Raising a lower bound a few operators at a time: 8 electrons in 8 orbitals of oxaziridine with its C–N bond stretched to 1.60 Å

Oxaziridine (CH₃NO, SMILES C1NO1), with its C–N bond stretched from 1.41 to 1.60 Å. Bond lengths in Å: C–O 1.38; C–H4, C–H5 1.08. We keep 8 electrons in 8 localized RHF/def2-SVP orbitals, and freeze the other 16. Filled in the mean field: 1 = σ(C–O), 2 = σ(C–H5), 3 = σ(C–H4), 4 = σ(C–N). Empty: 5 = σ*(C–N), 6 = σ*(C–O), 7 = σ*(C–H5), 8 = σ*(C–H4).

Let a_p and b_p remove an up and a down electron from orbital p, and E_pq = a_p†a_q + b_p†b_q. Then H = Σ h_pq E_pq + ½ Σ (pq|rs) (E_pq E_rs − δ_qr E_ps) is defined by these rounded integrals, with h_pq = h_qp and (pq|rs) = (qp|rs) = (rs|pq). Any others are set to zero. That can drop small repulsion integrals, apart from their mean field, which we add to h. With that and the rounding, this H is only a model of the active space. Energies are in millihartree.
h11 = −4120, h22 = −3788, h33 = −3787, h44 = −3517, h55 = −3146, h66 = −3195, h77 = −2869, h88 = −2856, h12 = −88, h13 = −88, h14 = −164, h15 = −35, h16 = −316, h17 = −9, h18 = −8, h23 = −108, h24 = −90, h25 = −35, h26 = −34, h27 = −517, h28 = −17, h34 = −90, h35 = −34, h36 = −34, h37 = −16, h38 = −516, h45 = −464, h46 = −59, h47 = −38, h48 = −35, h56 = 29, h57 = 45, h58 = 49, h67 = 59, h68 = 65, h78 = 69
(11|11) = 814, (11|22) = 390, (11|33) = 391, (11|44) = 399, (11|55) = 431, (11|66) = 693, (11|77) = 397, (11|88) = 396, (22|22) = 720, (22|33) = 403, (22|44) = 368, (22|55) = 423, (22|66) = 437, (22|77) = 645, (22|88) = 409, (33|33) = 721, (33|44) = 369, (33|55) = 425, (33|66) = 439, (33|77) = 412, (33|88) = 646, (44|44) = 624, (44|55) = 573, (44|66) = 412, (44|77) = 366, (44|88) = 365, (55|55) = 585, (55|66) = 459, (55|77) = 420, (55|88) = 420, (66|66) = 662, (66|77) = 442, (66|88) = 441, (77|77) = 635, (77|88) = 415, (88|88) = 636
(16|16) = 178, (25|25) = 27, (26|26) = 26, (27|27) = 152, (28|28) = 20, (35|35) = 27, (36|36) = 27, (37|37) = 20, (38|38) = 152, (45|45) = 166, (56|56) = 23, (57|57) = 23, (58|58) = 22, (67|67) = 25, (68|68) = 25, (78|78) = 21
(11|15) = 35, (11|16) = −89, (11|26) = 41, (11|27) = 88, (11|28) = −22, (11|36) = 41, (11|37) = −22, (11|38) = 88, (11|45) = 61, (11|46) = 16, (11|57) = −16, (11|58) = −15, (11|78) = −40, (22|16) = 89, (22|17) = 21, (22|18) = −17, (22|35) = −15, (22|36) = −24, (22|37) = 30, (22|38) = 97, (22|45) = 108, (22|47) = 19, (22|58) = −26, (22|68) = −40, (33|16) = 89, (33|17) = −17, (33|18) = 21, (33|25) = −15, (33|26) = −24, (33|27) = 97, (33|28) = 30, (33|45) = 108, (33|48) = 17, (33|57) = −28, (33|67) = −41, (44|14) = 21, (44|16) = 40, (44|24) = 22, (44|25) = 32, (44|27) = 73, (44|34) = 21, (44|35) = 32, (44|38) = 73, (44|45) = −54, (44|46) = 28, (44|56) = 32, (44|57) = 16, (44|58) = 16, (44|78) = −24, (55|16) = 63, (55|24) = 15, (55|25) = 21, (55|27) = 98, (55|34) = 15, (55|35) = 22, (55|38) = 97, (55|46) = 20, (55|56) = 26, (55|78) = −22, (66|15) = 24, (66|16) = −27, (66|26) = 26, (66|27) = 106, (66|36) = 27, (66|37) = −15, (66|38) = 106, (66|45) = 86, (66|57) = −15, (66|78) = −35, (77|16) = 87, (77|17) = 16, (77|37) = 21, (77|38) = 101, (77|45) = 106, (77|47) = 15, (77|58) = −19, (77|68) = −29, (88|16) = 87, (88|18) = 15, (88|27) = 100, (88|28) = 22, (88|45) = 105, (88|57) = −21, (88|67) = −30
(12|26) = 15, (13|36) = 15, (16|27) = 35, (16|38) = 35, (16|45) = 49, (17|67) = 15, (18|68) = 15, (24|25) = 19, (25|57) = 21, (26|67) = 20, (27|38) = 40, (27|45) = 39, (28|78) = 17, (34|35) = 19, (35|58) = 21, (36|68) = 21, (37|78) = 17, (38|45) = 40, (46|56) = 16, (47|57) = 15, (48|58) = 15

E₀ is the lowest energy of this finite-basis H for 8 electrons with total spin 0. ⟨H⟩ is linear in the moments γ_pq = ⟨E_pq⟩ and Γ(pq|rs) = ⟨E_pq E_rs⟩ − δ_qr γ_ps, the spin-free one- and two-electron reduced density matrices (RDMs). As H is real, we can take the state to be real, with γ_pq = γ_qp and Γ(pq|rs) = Γ(rs|pq) = Γ(qp|sr). Minimizing ⟨H⟩ over all values of the moments that meet a chosen set of necessary conditions is a semidefinite program, and gives a lower bound (the variational 2-RDM method, or bootstrap).

Our operators are the excitations E_pq, the triplet excitations M_pq = √6 b_p†a_q, the singlet pairs S_pq = b_q a_p + b_p a_q, the triplet pairs T_pq = √6 a_q a_p, the hole pairs S† and T†, and c_p = √2 a_p and c†. The square roots only clear fractions. Averaging a state over all directions of its spin leaves γ and Γ unchanged, so we always do so, for trial states too. Then γ and Γ determine the averages of our operators' products. Normal ordering gives
⟨E_pq†E_rs⟩ = δ_pr γ_qs + Γ(qp|rs)
⟨M_pq†M_rs⟩ = 3δ_pr γ_qs − Γ(qp|rs) − 2Γ(qs|rp)
⟨S_pq†S_rs⟩ = Γ(pr|qs) + Γ(ps|qr)
⟨T_pq†T_rs⟩ = Γ(pr|qs) − Γ(ps|qr)
For holes, add 2δ_pq w_rs + 2δ_rs w_pq − δ_ps w_rq − δ_rq w_ps to each Γ(pq|rs), where w = δ − γ.

The N-representability conditions that we impose are:
- Sum rules, two for the number of electrons and one for the total spin: Σ γ_pp = 8, Σ_r Γ(pq|rr) = 7γ_pq and Σ_r Γ(pr|rq) = −2γ_pq.
- Box bounds: 0 ≤ γ_pp ≤ 2, 0 ≤ Γ(pp|qq) ≤ 4, and any other γ is within ±1 and Γ within ±2.
- ⟨A†A⟩ ≥ 0 for each single operator A above.
- The square O†O has ⟨O†O⟩ ≥ 0 for every real combination O of the operators in a chosen basis, so that their moment matrix ⟨A†B⟩ is positive semidefinite. It has a block for each type of operator, and the constant 1 counts as type E. Complete blocks give the P (S, T), Q (S†, T†) and G (E, M) conditions.

This H is small enough to diagonalize, so we do that first. To make a trial state, we take the main kets of the exact lowest state, and optimize and round their amplitudes. This trial state, which we don't normalize, gives an upper bound. In its kets, pq creates the singlet pair a_p†b_q† + a_q†b_p†, and pp creates a_p†b_p†.
ψ = 200|11 22 33 44⟩ − 28|11 22 33 55⟩ − 17|22 33 44 66⟩ − 16|11 22 44 88⟩ − 16|11 33 44 77⟩ − 4|16 22 33 45⟩ + 3|11 22 33 45⟩ − 3|11 22 38 45⟩ − 3|11 22 44 55⟩ − 3|11 27 33 45⟩ − 3|11 27 38 44⟩ − 3|11 33 44 55⟩ − 3|14 22 33 55⟩ + 3|22 33 55 66⟩ − 2|11 22 44 66⟩ + 2|11 22 55 88⟩ − 2|11 33 44 66⟩ + 2|11 33 55 77⟩ + 2|11 44 77 88⟩ − 2|16 22 38 44⟩ − 2|16 27 33 44⟩ + 2|22 44 66 88⟩ + |11 22 33 56⟩ − |11 22 44 77⟩ − |11 23 44 88⟩ + |11 27 38 55⟩ − |11 33 44 88⟩ − |14 22 33 66⟩ + |22 33 44 56⟩ + |33 44 66 77⟩
Its energy is U ≈ −18342.861, and its correlation energy, counted from its first ket, is 78. The orbitals hold 1.98, 1.98, 1.98, 1.96, 0.04, 0.02, 0.01 and 0.02 electrons, each rounded separately. By the gap we mean U minus the lower bound, and by a gain or loss a rise or fall of the lower bound. We also solve with complete blocks beforehand, and use that bound and E₀ to judge our progress and decide when to stop.

We start from 64 operators, and add 42 by a quick search that, after each solve, takes the candidate with the highest estimated gain per operator. That gives this basis:
Complete blocks: S, T
Block E: E16, E27, E38, E45, E54, E61, E72, E83
Block S†: S11†, S14†, S15†, S16†, S22†, S23†, S24†, S27†, S33†, S34†, S38†, S44†, S45†, S46†, S55†, S66†
Block T†: T12†, T13†, T14†, T15†, T16†, T23†, T24†, T27†, T34†, T38†, T45†, T46†, T47†, T48†
Block c†: c1†, c2†, c3†, c4†
The bound is then −18544.4.

At each step we look for single operators or small groups that would rule out the current minimizer, and shortlist them, mainly by cheap estimates that use ψ. We try each candidate by solving again, and keep the one that raises the bound most per operator. Those that we show or work through are picked afterwards: the winner, and a sample that favours large gains and violations. Choices are made before rounding, and ties or very near ties are broken arbitrarily. Gains, losses and computed bounds follow from the rounded gaps, so a very small gain or loss shows as zero. Moments, matrix entries, weights and other diagnostics are each rounded from unrounded values, so they can disagree in the last digits, or show as zero when small. Numbers are computed in floating point unless they are called proved. Proved bounds are rounded outwards, and the windows between them come from the printed numbers, as do percentages. By the minimizer we mean the optimal moments, taken near their analytic centre if they aren't unique.

The dual solution is a certificate: it writes ⟨H⟩ as the bound plus nonnegative terms, such as weighted squares. A term's slack is its value in ψ, so the slacks add up to the gap and show where the bound, or ψ, falls short. In a tight certificate, an operator's square can therefore have a large weight only if the operator nearly annihilates ψ. A certificate's split into squares isn't unique, so squares that we quote in different places can come from different splits.

Step 1. The gap is 201.5. We try 30 candidates, and show 11.
Slack in each block or other part of the certificate, leaving out any that rounds to zero: single operators 1, E 31, S 106, S† 14, T 42, T† 4, c† 4.
Terms with most slack, taking at most one from each block: the square of S16 + 0.31 S12 + 0.3 S13 + 0.24 S27 + … with weight 73 has 30; the square of E38 + E27 + 0.91 E16 + 0.55 E45 + … with weight 68 has 25; the square of T26 − 0.96 T36 + 0.95 T37 − 0.95 T28 + … with weight 9.1 has 21.
(a) The minimizer has Γ(33|33) = 1.76 (1.98 in ψ), Γ(38|38) = −0.43 (−0.16 in ψ; coefficient 152 in ⟨H⟩, counting every term with this moment), γ33 = 1.874, γ88 = 0.12 and Γ(88|88) = 0.11. For O = S33† + 0.2 S88†,
⟨O†O⟩ = [4 − 4γ33 + 2Γ(33|33)] + 0.04[4 − 4γ88 + 2Γ(88|88)] + 0.8Γ(38|38) = 0.024 + 0.150 − 0.344 = −0.170, against 0.059 in ψ.
Adding S88† gains 11.3.
(b) The minimizer has Γ(22|36) = 0.66 (0.00 in ψ; coefficient −48 in ⟨H⟩) and Γ(12|31) = −0.44 (0.00 in ψ; coefficient 0 in ⟨H⟩). For A = M23, B = M26 and C = M11,
⟨A†A⟩ = 3γ33 − 2Γ(22|33) − Γ(23|32) = 0.01
⟨A†B⟩ = 3γ36 − 2Γ(22|36) − Γ(23|62) = −1.08, ⟨B†B⟩ = 3γ66 − 2Γ(22|66) − Γ(26|62) = 0.14
⟨A†C⟩ = −Γ(11|23) − 2Γ(12|31) = 0.82, ⟨B†C⟩ = −Γ(11|26) − 2Γ(12|61) = 0.49, ⟨C†C⟩ = 3γ11 − 3Γ(11|11) = 0.18
So O = A + 0.9B − 0.7C has ⟨O†O⟩ = −3.5, against 0.05 in ψ.
Adding M11, M23 and M26 gains 16.2.
Gains from other candidates: E21 and E31 → 12.1; E44 → 7.2; S26† → 7.9; S35† → 8.1; S36† → 8.2; S77† → 11.3; T26† → 4.7; T28† → 9.5; T35† → 7.3.
We keep S88†, which puts a singlet pair into σ*(C–H4). To see why S33† and S88† go together, note that S33†|11 22 44 88⟩ = S88†|11 22 33 44⟩. These kets have amplitudes −16 and 200 in ψ, so they cancel in S33† + 0.08 S88†. Its square averages to 0.0016 in ψ, against 0.027 for S33† alone. The new certificate has S88† in the square of S33† − 0.29 S38† + 0.17 S45† + 0.15 S88† + …, with weight 84, and its cross terms with S88† supply 52 of the coefficient 152 of Γ(38|38) in ⟨H⟩.

Step 2. The gap is 190.2. We try 29 candidates, and show 8.
(a) The minimizer has Γ(16|45) = −0.34 (−0.08 in ψ; coefficient 98 in ⟨H⟩) and Γ(16|61) = −0.08 (0.00 in ψ; coefficient 178 in ⟨H⟩). For A = E16, B = E54, C = E61 and D = E44,
⟨A†A⟩ = γ66 + Γ(16|61) = 0.119
⟨A†B⟩ = Γ(16|45) = −0.337, ⟨B†B⟩ = γ44 + Γ(45|54) = 1.68
⟨A†C⟩ = Γ(16|16) = −0.277, ⟨B†C⟩ = Γ(16|54) = 0.10, ⟨C†C⟩ = γ11 + Γ(16|61) = 1.80
⟨A†D⟩ = Γ(16|44) = 0.270, ⟨B†D⟩ = Γ(44|45) = 0.15, ⟨C†D⟩ = Γ(16|44) = 0.27, ⟨D†D⟩ = γ44 + Γ(44|44) = 3.14
So O = A + 0.2B + 0.2C − 0.1D has ⟨O†O⟩ = −0.019, against 0.12 in ψ.
Adding E44 gains 9.1.
(b) The minimizer has Γ(12|31) = −0.42 (0.00 in ψ; coefficient 0 in ⟨H⟩) and Γ(11|12) = −0.19 (0.00 in ψ; coefficient 0 in ⟨H⟩). For A = S12†, B = S13† and C = S11†,
⟨A†A⟩ = 2 − γ11 − γ22 + Γ(11|22) + Γ(12|21) = 0
⟨A†B⟩ = −γ23 + Γ(11|23) + Γ(12|31) = −0.48, ⟨B†B⟩ = 2 − γ11 − γ33 + Γ(11|33) + Γ(13|31) = 0
⟨A†C⟩ = −2γ12 + 2Γ(11|12) = −0.45, ⟨B†C⟩ = −2γ13 + 2Γ(11|13) = −0.27, ⟨C†C⟩ = 4 − 4γ11 + 2Γ(11|11) = 0.13
So O = A + 0.9B + 0.8C has ⟨O†O⟩ = −1.9, against 0.02 in ψ.
Adding S12† and S13† gains 34.9, and separately they gain 8.1 and 8.7.
Gains from other candidates: M11, M23 and M26 → 17.0; M11, M32 and M36 → 15.5; S36† → 8.8; S77† → 11.6; T25† → 8.0; T35† → 7.7.
We keep S12† and S13†. Since S13† puts an electron into the nearly full σ(C–H4), it nearly annihilates ψ, and its square averages to only 0.0004 there. The new certificate has S13† in the square of S13† + 0.62 S16† + 0.41 S12† + 0.31 S38† + …, with weight 34, and its cross terms with S13† supply −42 of the coefficient −68 of γ36 in ⟨H⟩.

In tables, O combines the new operators, and perhaps some already in the basis, so that its square has a negative average at the minimizer.

Step 3. The gap is 155.3. We try 30 candidates, and show 8.
The off-diagonal moments that lower the minimizer's energy most, relative to ψ, are Γ(27|33) = −0.43 (0.00 in ψ; coefficient 194 in ⟨H⟩), Γ(22|38) = −0.37 (0.00 in ψ; coefficient 194 in ⟨H⟩) and Γ(27|27) = −0.42 (−0.16 in ψ; coefficient 152 in ⟨H⟩).
The minimizer has Γ(25|33) = 0.38 (0.00 in ψ; coefficient −30 in ⟨H⟩) and Γ(26|33) = 0.30 (0.00 in ψ; coefficient −48 in ⟨H⟩). For A = M32, B = M36 and C = M35,
⟨A†A⟩ = 3γ22 − 2Γ(22|33) − Γ(23|32) = 0
⟨A†B⟩ = 3γ26 − Γ(23|36) − 2Γ(26|33) = −0.76, ⟨B†B⟩ = 3γ66 − 2Γ(33|66) − Γ(36|63) = 0.19
⟨A†C⟩ = 3γ25 − Γ(23|35) − 2Γ(25|33) = −0.68, ⟨B†C⟩ = 3γ56 − 2Γ(33|56) − Γ(35|63) = −0.25, ⟨C†C⟩ = 3γ55 − 2Γ(33|55) − Γ(35|53) = 0.31
So O = A + 0.8B + 0.7C has ⟨O†O⟩ = −2.2, against 0.05 in ψ.
Adding M32, M35 and M36 gains 7.6.
Other candidates:
add | O | ⟨O†O⟩ | in ψ | gain
S36† | S36† − 0.8 S22† − 0.7 S23† | −0.72 | 0.032 | 8.4
S37† | S13† − 0.9 S37† | −0.44 | 0.013 | 8.9
S77† | S22† + 0.2 S77† | −0.13 | 0.059 | 11.3
T17† | T17† − 0.8 T12† − 0.8 T14† | −0.94 | 0.054 | 4.2
T25† | T14† − T25† | −1.1 | 0.05 | 4.5
T35† | T35† − 0.7 T12† − 0.7 T14† | −1.5 | 0.05 | 4.8
T37† | T23† − 0.9 T37† | −1.1 | 0.04 | 8.8
We keep S77†, which puts a singlet pair into σ*(C–H5). Note that S22†|11 33 44 77⟩ = S77†|11 22 33 44⟩. These kets have amplitudes −16 and 200 in ψ, so they cancel in S22† + 0.08 S77†. Its square averages to 0.0015 in ψ, against 0.027 for S22† alone. The new certificate has S77† in the square of S22† − 0.29 S27† + 0.25 S23† + 0.16 S77† + …, with weight 85, and its cross terms with S77† supply 53 of the coefficient 152 of Γ(27|27) in ⟨H⟩.

Step 4. The gap is 144.0. We try 30 candidates, and show 7.
Terms with most slack: the square of E16 + 0.87 E38 + 0.85 E27 + 0.57 E45 + … with weight 73 has 22; the square of S36 + 0.99 S26 + 0.97 S16 − 0.75 S37 + … with weight 12 has 16; the square of T37 − 0.98 T28 + 0.95 T26 − 0.91 T36 + … with weight 9.4 has 12.
The minimizer has Γ(27|44) = 0.32 (0.00 in ψ; coefficient 146 in ⟨H⟩) and Γ(27|27) = −0.31 (−0.16 in ψ; coefficient 152 in ⟨H⟩). For A = E27, B = E72, C = E44 and D = E83,
⟨A†A⟩ = γ77 + Γ(27|72) = 0.089
⟨A†B⟩ = Γ(27|27) = −0.306, ⟨B†B⟩ = γ22 + Γ(27|72) = 1.89
⟨A†C⟩ = Γ(27|44) = 0.315, ⟨B†C⟩ = Γ(27|44) = 0.32, ⟨C†C⟩ = γ44 + Γ(44|44) = 3.36
⟨A†D⟩ = Γ(27|38) = −0.177, ⟨B†D⟩ = Γ(27|83) = 0.08, ⟨C†D⟩ = Γ(38|44) = 0.31, ⟨D†D⟩ = γ33 + Γ(38|83) = 1.90
So O = A + 0.2B − 0.1C + 0.1D has ⟨O†O⟩ = −0.019, against 0.081 in ψ.
Adding E44 gains 10.2.
Other candidates:
add | O | ⟨O†O⟩ | in ψ | gain
E33, E44 | E27 − 0.7 E44 + 0.6 E33 | −0.59 | 0.10 | 13.8
M12, M18 | M18 + 0.9 M12 | −1.2 | 0.04 | 4.9
S25† | S25† − 0.8 S23† | −0.48 | 0.015 | 8.3
S26† | S26† − 0.8 S23† − 0.6 S33† | −0.54 | 0.024 | 7.9
T25† | T25† − 0.9 T14† | −1.0 | 0.05 | 4.8
T28† | T23† + T28† | −1.2 | 0.05 | 8.3
We keep E44, which counts the electrons in σ(C–N). The new certificate has E44 in the square of E16 + 0.89 E27 + 0.88 E38 + 0.59 E45 + 0.4 E54 − 0.11 E44 + …, with weight 75, and its cross terms with E44 supply −16 of the coefficient −108 of Γ(44|45) in ⟨H⟩.

Step 5. The gap is 133.8. We try 31 candidates, and show 10.
Slack by part: single operators 1, E 24, S 52, S† 18, T 30, T† 5, c† 4.
add | O | ⟨O†O⟩ | in ψ | gain
1 | E16 − 0.3 E44 + 0.2 E54 + 0.15 E61 + 0.5 | −0.018 | 0.077 | 4.5
E22, E33, E36 | E36 − 0.7 E22 + 0.7 E33 | −0.61 | 0.028 | 18.6
M23, M25, M26 | M23 + 0.8 M26 + 0.7 M25 | −1.9 | 0.05 | 6.8
S17† | S13† − 0.8 S17† | −0.51 | 0.011 | 6.2
S35† | S35† − 0.8 S23† | −0.36 | 0.015 | 7.6
S36† | S36† − 0.8 S23† − 0.6 S22† | −0.57 | 0.025 | 8.1
S37† | S13† − 0.9 S37† | −0.46 | 0.013 | 7.4
T25† | T25† − 0.7 T14† − 0.6 T13† | −1.1 | 0.05 | 4.4
T28† | T23† + 0.9 T28† | −1.0 | 0.04 | 7.4
T35† | T35† − 0.8 T12† | −0.85 | 0.044 | 3.9
We keep S36†, which puts a singlet pair into σ(C–H4) and σ*(C–O). Since S36† puts an electron into the nearly full σ(C–H4), it nearly annihilates ψ, and its square averages to only 0.015 there. The new certificate has S36† in the square of S38† − 0.85 S36† − 0.78 S16† + 0.44 S23† + …, with weight 25, and its cross terms with S36† supply −19 of the coefficient −48 of Γ(26|33) in ⟨H⟩.

Step 6. The gap is 125.7. We try 29 candidates, and show 12.
(a) The minimizer has Γ(11|28) = 0.44 (0.00 in ψ; coefficient −44 in ⟨H⟩). For A = S12† and B = S18†,
⟨A†A⟩ = 2 − γ11 − γ22 + Γ(11|22) + Γ(12|21) = 0.01
⟨A†B⟩ = −γ28 + Γ(11|28) + Γ(12|81) = 0.36, ⟨B†B⟩ = 2 − γ11 − γ88 + Γ(11|88) + Γ(18|81) = 0.12
So O = A − 0.9B has ⟨O†O⟩ = −0.54, against 0.014 in ψ.
Adding S18† gains 6.0.
(b) The minimizer has Γ(17|33) = 0.32 (0.00 in ψ; coefficient −34 in ⟨H⟩) and Γ(11|33) = 3.72 (3.93 in ψ). For A = S13† and B = S37†,
⟨A†A⟩ = 2 − γ11 − γ33 + Γ(11|33) + Γ(13|31) = 0.03
⟨A†B⟩ = −γ17 + Γ(13|37) + Γ(17|33) = 0.35, ⟨B†B⟩ = 2 − γ33 − γ77 + Γ(33|77) + Γ(37|73) = 0.09
So O = A − 0.9B has ⟨O†O⟩ = −0.53, against 0.013 in ψ.
Adding S37† gains 9.5.
(c) The minimizer has Γ(27|33) = −0.42 (0.00 in ψ; coefficient 194 in ⟨H⟩) and Γ(23|37) = 0.28 (0.00 in ψ; coefficient 0 in ⟨H⟩). For A = T23† and B = T37†,
⟨A†A⟩ = 6 − 3γ22 − 3γ33 + Γ(22|33) − Γ(23|32) = 0.08
⟨A†B⟩ = 3γ27 + Γ(23|37) − Γ(27|33) = 0.68, ⟨B†B⟩ = 6 − 3γ33 − 3γ77 + Γ(33|77) − Γ(37|73) = 0.21
So O = A − 0.9B has ⟨O†O⟩ = −1.0, against 0.04 in ψ.
Adding T37† gains 7.7.
Gains from other candidates: E22 → 4.6; M12 and M18 → 5.0; S25† → 8.5; S26† → 7.9; S28† → 7.7; T17† → 5.5; T25† → 4.1; T28† → 8.8; T35† → 3.8.
We keep S37†, which puts a singlet pair into σ(C–H4) and σ*(C–H5). The new certificate has S37† in the square of S27† + 0.57 S37† − 0.33 S13† + 0.21 S45† + …, with weight 52, and its cross terms with S37† supply −19 of the coefficient −34 of Γ(17|33) in ⟨H⟩.

Step 7. The gap is 116.2. We try 30 candidates, and show 6.
Off the diagonal, the energy is lowered most by Γ(22|38) = −0.43 (0.00 in ψ; coefficient 194 in ⟨H⟩), Γ(27|33) = −0.30 (0.00 in ψ; coefficient 194 in ⟨H⟩), Γ(33|45) = −0.06 (0.05 in ψ; coefficient 216 in ⟨H⟩) and Γ(45|45) = −0.42 (−0.27 in ψ; coefficient 166 in ⟨H⟩).
add | O | ⟨O†O⟩ | in ψ | gain
M12, M18 | M18 + 0.9 M12 | −1.3 | 0.04 | 5.6
S18† | S12† − 0.9 S18† | −0.59 | 0.014 | 6.3
S25† | S25† − 0.8 S23† | −0.37 | 0.015 | 9.6
T28† | T23† + 0.9 T28† | −1.1 | 0.04 | 6.9
T35† | T35† − 0.9 T12† | −1.0 | 0.04 | 4.1
T37† | T23† − 0.9 T37† | −0.88 | 0.038 | 6.0
We keep S25†, which puts a singlet pair into σ(C–H5) and σ*(C–N).

Step 8. The gap is 106.6. We try 30 candidates, and show 8.
Terms with most slack: the square of E16 + 0.85 E38 + 0.81 E27 + 0.56 E45 + … with weight 88 has 19; the square of T37 − 0.99 T28 + 0.95 T26 − 0.91 T36 + … with weight 10 has 12.
add | O | ⟨O†O⟩ | in ψ | gain
E37 | E37 − 0.6 E16 − 0.1 E54 | −0.042 | 0.018 | 1.4
M12, M13, M18 | M18 + 0.8 M12 + 0.6 M13 | −1.7 | 0.05 | 6.8
S35† | S35† + 0.9 S34† | −0.35 | 0.015 | 8.0
T18† | T13† − T18† | −0.80 | 0.052 | 6.9
T25† | T25† − 0.8 T34† | −0.66 | 0.045 | 3.5
T28† | T23† + T28† | −1.2 | 0.05 | 7.2
T35† | T35† − 0.9 T12† | −0.86 | 0.044 | 4.3
T37† | T23† − 0.9 T37† | −0.87 | 0.038 | 6.6
We keep S35†, which puts a singlet pair into σ(C–H4) and σ*(C–N). The new certificate has S35† in the square of S35† + 0.65 S45† + 0.4 S34† + 0.4 S15† + …, with weight 27, and its cross terms with S35† supply 21 of the coefficient 38 of Γ(34|53) in ⟨H⟩.

Step 9. The gap is 98.6. We try 30 candidates, and show 6.
Slack by part: E 18, S 30, S† 17, T 27, T† 5, c† 2.
add | O | ⟨O†O⟩ | in ψ | gain
E22 | E38 + 0.7 E22 − 0.6 E44 | −0.55 | 0.10 | 5.7
S26† | S26† + 0.8 S12† − 0.6 S33† | −0.32 | 0.025 | 8.0
S48† | S34† − 0.7 S48† | −0.11 | 0.021 | 1.5
T18† | T13† − T18† | −0.92 | 0.052 | 7.0
T28† | T23† + T28† | −1.2 | 0.05 | 7.5
T37† | T23† − 0.9 T37† | −0.92 | 0.038 | 6.4
We keep S26†, which puts a singlet pair into σ(C–H5) and σ*(C–O).

Steps 10 to 26, showing only what we keep:
step | gap | add | O | ⟨O†O⟩ | in ψ | gain
10 | 90.6 | T28† | T23† + T28† | −1.3 | 0.05 | 7.0
11 | 83.6 | T37† | T23† − 0.9 T37† | −0.92 | 0.038 | 7.7
12 | 75.9 | S17† | S13† − 0.9 S17† | −0.44 | 0.014 | 4.9
13 | 71.0 | S18† | S12† − 0.9 S18† | −0.54 | 0.014 | 5.3
14 | 65.7 | S28† | S12† − 0.9 S28† | −0.33 | 0.012 | 4.9
15 | 60.8 | T26† | T23† − 0.9 T26† | −0.51 | 0.039 | 3.3
16 | 57.5 | T36† | T23† + 0.9 T36† | −0.44 | 0.039 | 4.8
17 | 52.7 | T18† | T12† − T18† | −0.41 | 0.052 | 4.3
18 | 48.4 | T17† | T13† − T17† | −0.35 | 0.052 | 4.3
19 | 44.1 | 1 | E38 + 0.9 E27 − 0.5 E44 + 0.2 E72 + 0.2 E83 + 1 | −0.065 | 0.065 | 2.9
20 | 41.2 | T25† | T25† − 0.9 T23† | −0.35 | 0.045 | 2.4
21 | 38.8 | T35† | T35† + 0.9 T23† | −0.31 | 0.045 | 2.6
22 | 36.2 | E55 | E27 + 0.12 E72 − 0.1 E55 + 0.05 E54 + 0.05 E83 + 0.03 E61 | −0.0014 | 0.0066 | 1.1
23 | 35.1 | E11 | E27 − 0.4 E38 − 0.15 E11 + 0.1 E72 + 0.03 E54 + 0.3 | −0.0011 | 0.0038 | 1.1
24 | 34.0 | E66 | E27 − 0.3 E45 + 0.3 E66 + 0.1 E72 + 0.03 E83 | −0.0076 | 0.0057 | 1.3
25 | 32.7 | E37 | E37 + 0.4 E55 − 0.4 E66 − 0.3 E11 + 0.3 E44 | −0.039 | 0.0025 | 0.8
26 | 31.9 | E28 | E28 + 0.7 E45 − 0.4 E16 + 0.1 E54 | −0.025 | 0.0028 | 0.7

Step 27. The gap is 31.2. We try 48 candidates, and show 6.
Slack by part: single operators 0.3, E 6.2, S 8.4, S† 7.4, T 3.7, T† 5.2.
Terms with most slack: the square of E16 + 0.83 E38 + 0.82 E27 + 0.83 + … with weight 137 has 5; the square of S33† + S22† − 0.54 S38† − 0.51 S27† + … with weight 46 has 2.3; the square of S66 + 0.88 S88 + 0.87 S77 + 0.63 S55 + … with weight 28 has 2.1.
Off the diagonal, the energy is lowered most by Γ(16|16) = −0.24 (−0.17 in ψ; coefficient 178 in ⟨H⟩), Γ(27|27) = −0.23 (−0.16 in ψ; coefficient 152 in ⟨H⟩) and Γ(38|38) = −0.23 (−0.16 in ψ; coefficient 152 in ⟨H⟩).
Gains from some candidates: E25, E26 and E33 → 1.1; E42 → 0.3; E56 → 0.5; M11 and M66 → 0.5; S47† → 0.6; T56†, T57† and T78† → 0.3.
A larger group can help where its members can't. So when progress is slow, we may also add many of a block's operators at once, and repeatedly drop those that the certificate needs least. Of the groups along the way that are small enough for one step (never over 14) and keep over 15% of the gain that the pruning starts with, we take the one that gains most per operator. Blocks that are hardly violated or lack fewer than four operators are left out. A dash means that the operators added gain too little to be worth pruning, or that pruning left no such group.
block | lowest eigenvalue if complete | missing operators | gain from all | group left by pruning | its gain | per operator
E | −0.091 | 50 | 15.4 | E22, E25, E26, E33, E35, E36, E75, E76, E85, E86, E88 | 6.6 | 0.60
M | −0.24 | 64 | 14.9 | M23, M25, M26, M27, M28, M32, M36, M37, M38, M44, M55, M72, M83 | 4.0 | 0.31
S† | −0.13 | 8 | 1.8 | S47†, S48† | 1.0 | 0.50
T† | −0.041 | 6 | 0.5 | – | – | –
We keep E22, E25, E26, E33, E35, E36, E75, E76, E85, E86 and E88.

Steps 28 to 30, showing only what we keep:
step | gap | add | O | ⟨O†O⟩ | in ψ | gain
28 | 24.56 | E87 | E37 + E87 − 0.5 E11 + 0.5 E22 − 0.3 E66 | −0.021 | 0.024 | 0.85
29 | 23.71 | E18 | E18 − 0.4 E22 + 0.4 E33 | −0.017 | 0.0092 | 0.69
30 | 23.02 | E17 | E17 + 0.4 E22 − 0.4 E33 | −0.020 | 0.0091 | 0.79

At steps 22, 26 and 28 we also tried adding many operators at once and pruning them, but got no better small group. With 41 operators added, the bound is −18365.09 and the gap is 22.23. We stop here to keep the program small.

Gains from completing one block: E → 6.40; M → 10.26; S† → 0.83; T† → 0.19.
Completing every block, which gives all of P, Q and G, would leave a gap of 8.31. Adding the T1 and T2 conditions as well, ⟨O†O + OO†⟩ ≥ 0 for every cubic O, would leave 2.118.

A cheaper search takes the candidate with the highest score per operator at each step, without trying the others. Let −v be the lowest eigenvalue that the candidate's block would have at the minimizer, and s the average in ψ of that eigenvector's square. To offset the factors √6, we divide the violations in blocks M, T and T† by 3 before comparing them. From the same start, each score picks up to 13 operators, and stops sooner if it finds no candidate that fits. These are its picks, and the gap after each:
By the violation v: S13† → 193.4; S12† → 167.1; S36† → 158.9; S28† → 148.7; S35† → 140.1; S37† → 131.4; S25† → 120.7; E11 and E22 → 115.2; S26† → 105.7; S17† → 99.3; S18† → 92.5; T35† → 88.1.
By the relative violation v/(v + s): S13† → 193.4; S12† → 167.1; S25† → 159.4; S35† → 148.0; T37† → 138.2; T28† → 126.4; S18† → 120.5; S17† → 112.9; T35† → 109.0; T25† → 102.6; S36† → 95.3; S26† → 88.6; S37† → 81.7.
By their product v²/(v + s): S13† → 193.4; S12† → 167.1; S36† → 158.9; S28† → 148.7; S35† → 140.1; S37† → 131.4; S25† → 120.7; S26† → 111.1; E11 and E22 → 105.7; S17† → 99.3; S18† → 92.5; T35† → 88.1.
The search above left 71.0 after 13 operators.

The sum-of-squares certificate for the conditions that we chose, rounded to rational numbers and verified in exact arithmetic, proves E₀ ≥ −18365.10. These are some of its main squares:
weight | operator | slack
359 | E16 − 0.2 E11 − 0.14 E66 + 0.49 + … | 1.7
281 | E38 + 0.2 E27 − 0.19 E88 + 0.47 + … | 0.9
266 | E27 + 0.2 E66 + 0.2 E33 − 1.09 + … | 0.7
261 | E45 − 0.3 E44 − 0.25 E55 + 0.71 + … | 0.8
138 | S22† − 0.2 S27† + 0.11 S77† + 0.07 S45† + … | 0.9
73 | S44† − 0.37 S45† + 0.22 S14† + 0.15 S55† + … | 0.2
The sum E11 + E66 counts the electrons in σ(C–O) and σ*(C–O) together, and that number fluctuates much less than its parts: its variance is 0.0013 in ψ, against 0.032 for E11 alone.

With the trial state, we have proved −18365.10 ≤ E₀ ≤ −18342.86, a window of 22.24, or 29% of ψ's correlation energy. Our earlier diagonalization gave E₀ ≈ −18344.88, so the lower bound is off by 20.22 and the upper by 2.02.